An electron in a spherical shell with a metal core: local-energy bounds

In effective atomic units, H = −½∇² − 1/(r² − 4) acts in the 3D continuum region 2 < r < 4, with ψ = 0 on both walls. The potential is the attraction to the electron's image in a grounded metal core. Bound E, the second level with ℓ = 0, from both sides. Levels are counted within that sector.

Bounds are rounded outwards (lower ones down, upper ones up). Gaps come from the printed numbers.

Put r = 2 + 2x and write the radial function as f(x)/r. On 0 < x < 1,
  Hf = [−(2x + x²)f″ − 2f]/(16x + 8x²).
The boundary conditions are f(0) = 0 and f(1) = 0. Any such f with one simple node and a bounded local energy e = Hf/f is the second eigenfunction of H − e, with eigenvalue 0, so E lies between the extremes of e. The node is put at x = 1/2. For e to stay finite, f needs f″(0) = −f′(0), f″(1) = 0 and f″(1/2) = 0.

The simplest choice is f = 18x − 9x² − 141x³ + 212x⁴ − 72x⁵ − 8x⁶ = x(1 − x)(1 − 2x)(18 + 45x − 42x² − 4x³). Then e = (216 + 153x + 16x²)/(36 + 108x − 39x² − 50x³ − 4x⁴), which is least near x = 0.45 and greatest at x = 1, so 4.00 ≤ E ≤ 385/51.

Degree 7 allows:
  f = x(1 − x)(1 − 2x)(18 + 45x + 10x² − 108x³ + 52x⁴) = 18x − 9x² − 89x³ − 48x⁴ + 396x⁵ − 372x⁶ + 104x⁷,
  f′ = 18 − 18x − 267x² − 192x³ + 1980x⁴ − 2232x⁵ + 728x⁶,
  f″ = −18 − 534x − 576x² + 7920x³ − 11160x⁴ + 4368x⁵,
  (16x + 8x²)·Hf = 1104x² + 1864x³ − 15168x⁴ + 13608x⁵ + 3168x⁶ − 4576x⁷,
  e = (138 + 647x − 231x² − 286x³)/(36 + 108x + 65x² − 206x³ − 4x⁴ + 52x⁵).
Expand both polynomials in x^j(1 − x)^(5 − j):
j | numerator | denominator | ratio
0 | 138 | 36 | 3.83
1 | 1337 | 288 | 4.64
2 | 3737 | 857 | 4.36
3 | 4283 | 997 | 4.30
4 | 2013 | 391 | 5.15
5 | 268 | 51 | 5.25
The denominators are positive, so f has no other zero and e is a weighted mean of the ratios. Rows 0 and 5, rounded outwards, prove 3.83 ≤ E ≤ 5.26.

The next level in the sector is Δ ≈ 6.12 higher. Polynomials that share a numerical solution's node, near x = 0.4886, are fitted to flatten e about its energy. Checked exactly, they give:
degree | lower | upper | gap/Δ | seconds
8 | 4.49 | 4.67 | 0.029 | 0.01
10 | 4.5885 | 4.5959 | 0.0012 | 0.02
12 | 4.59248 | 4.59263 | 2.5e-5 | 0.03
14 | 4.5925623 | 4.5925644 | 3.4e-7 | 0.04

At E ≈ 4.593 the eigenfunction's series begins x − 0.5x² − 5.96x³ + 1.99x⁴ + 10.7x⁵, and f/18 begins x − 0.5x² − 4.94x³ − 2.67x⁴ + 22x⁵. The printed f of degree 7 has ⟨r⟩ ≈ 2.995, against 3.002 for the eigenfunction (both uncertified). Its bounds are 0.23 Δ apart, while its mean energy is only 9.7e-5 Δ below E (from unrounded values). With the node held at 1/2, the fit of degree 14 gives only 4.29 ≤ E ≤ 4.89, a gap of 0.098 Δ.

Local-energy bounds on the lowest level at four values of ℓ:
ℓ | lower | upper
0 | 0.9723 | 0.9724
1 | 1.0908 | 1.0909
2 | 1.3263 | 1.3264
3 | 1.6760 | 1.6761
So E lies above the lowest levels of ℓ = 0, 1, 2 and 3.